Classical spins with off-diagonal and pseudo-dipolar terms on the triangular lattice, with J₁, Γ₁ and P₂

The infinite triangular lattice consists of the integer points (x, y), with metric R² = x² + xy + y². Each site has a classical unit vector S in three dimensions, and each pair of class 1 has the energy J₁ S·S′ − Γ₁ n_αn_β(S_αS′_β + S_βS′_α) and each pair of class 2 has the energy P₂(n·S)(n·S′). For the separation (x, y) from S to S′, n is the shortest integer vector along (x + y, −x, −y), and α, β are the axes on which n is not zero.

class | R² | example | pairs per site
1 | 1 | (0,0) to (1,0) | 3
2 | 3 | (0,0) to (1,1) | 3

Bound the ground-state energy per site, E₀, for (J₁, Γ₁, P₂) = (−1, 3, 1), (1, −3, −1), (−6, −6, −1) and (−3, 2, 2).

Decimal bounds are rounded outwards (lower ones down, upper ones up). Gaps come from the printed bounds.

The Luttinger–Tisza method relaxes |S| = 1 on every site to ⟨|S|²⟩ = 1 on average. The energy is then a quadratic form in Fourier modes, so E₀ ≥ min λ(k), where λ is the lowest eigenvalue of Λ = ½ Σ M e^(ik·r), summed over the separations r, with M the matrix of a bond S·MS′. Here k·r = ux + vy. The nonzero upper entries are
Λ(x,x) = J₁(cos u + cos(u−v) + cos v) + P₂(cos(2u−v) + 4cos(u+v) + cos(u−2v))
Λ(x,y) = Γ₁ cos u − P₂(2cos(2u−v) + 2cos(u+v) − cos(u−2v))
Λ(x,z) = Γ₁ cos v + P₂(cos(2u−v) − 2cos(u+v) − 2cos(u−2v))
Λ(y,y) = J₁(cos u + cos(u−v) + cos v) + P₂(4cos(2u−v) + cos(u+v) + cos(u−2v))
Λ(y,z) = Γ₁ cos(u−v) − P₂(2cos(2u−v) − cos(u+v) + 2cos(u−2v))
Λ(z,z) = J₁(cos u + cos(u−v) + cos v) + P₂(cos(2u−v) + cos(u+v) + 4cos(u−2v))

Symmetric points of the zone, with some exact eigenvalues, are:
k₁ = (0°, 0°): 3J₁ + 2Γ₁, 3J₁ − Γ₁ + 9P₂ (×2)
k₂ = (180°, 0°): −J₁ − Γ₁ − 9P₂, and two more
k₃ = (−120°, 120°): (−3J₁ − 2Γ₁)/2, (Γ₁ + 18P₂ − 3J₁)/2 (×2)

For (−1, 3, 1), the largest singular value of M is 4 in class 1 and 6 in class 2, so term by term E₀ ≥ −3·4 − 3·6 = −30.
In floating point, λ = 3, −11, −3/2 at the symmetric points. The least found is −11, at k₂. A grid of N steps along each reciprocal period misses at most B(2π/N)²/8, where B sums bounds on Λ's second derivatives in those phases. With B = 96, the grids N = 8, 64, 8192 (refined only where needed, in interval arithmetic) each have the least λ = −11, and so prove E₀ ≥ −18.5, −11.12, −11.0001.
Collinear spins with periods (1,0), (−1,2), pointing along [−1,1,0] at (0,0); [1,−1,0] at (0,1), have energies per site, coupling by coupling, of (1, −3, −9) and E = −11. So −11.0001 ≤ E₀ ≤ −11. Relative to the size of the upper bound, the gaps were 173% (terms) and 0.00091% (Luttinger–Tisza, all from the grid and rounding).

For (1, −3, −1), the largest singular value of M is 4 in class 1 and 6 in class 2, so term by term E₀ ≥ −3·4 − 3·6 = −30.
Here λ = −3, −9.7446, −12 at the symmetric points. The least found is −12.4907, at k = (228.9°, 97.8°). With B = 96, the grids N = 8, 64, 8192 have the least λ = −12.4362, −12.4798, −12.4907, and so prove E₀ ≥ −19.9, −12.60, −12.4908. The eigenvector there is linearly polarized.
Coplanar spins with periods (1,1), (−1,2), pointing along [−1,0,1] at (0,0); [0,1,−1] at (1,0); [1,−1,0] at (0,1), have energies (−3/2, −3/2, −9) and E = −12. So −12.4908 ≤ E₀ ≤ −12. The gaps were 150% (terms) and 4.1% (Luttinger–Tisza).

For (−6, −6, −1), the largest singular value of M is 12 in class 1 and 6 in class 2, so term by term E₀ ≥ −3·12 − 3·6 = −54.
Here λ = −30, −8.7103, −3 at the symmetric points. The least found is −30, at k₁. With B = 128, the grids N = 8, 64, 8192 each have the least λ = −30, and so prove E₀ ≥ −39.9, −30.16, −30.0001.
Parallel spins along (1,1,1) have energies (−18, −12, 0) and E = −30. So −30.0001 ≤ E₀ ≤ −30. The gaps were 80% (terms) and 0.00033% (Luttinger–Tisza, all from the grid and rounding).

For (−3, 2, 2), the largest singular value of M is 5 in class 1 and 12 in class 2, so term by term E₀ ≥ −3·5 − 3·12 = −51.
Here λ = −5, −17, 5/2 at the symmetric points. The least found is −19.1184, at k = (109.7°, 54.9°). With B = 180, the grids N = 8, 64, 8192 have the least λ = −17, −19.0741, −19.1184, and so prove E₀ ≥ −30.9, −19.30, −19.1185. The eigenvector there is linearly polarized.
Coplanar spins, optimized in the 12-site cell with periods (2,2), (−2,4) (directions not listed), have energies (−1.09566, 0.73100, −17.98559) and E ≤ −18.3502. So −19.1185 ≤ E₀ ≤ −18.3502. The gaps were 178% (terms) and 4.2% (Luttinger–Tisza).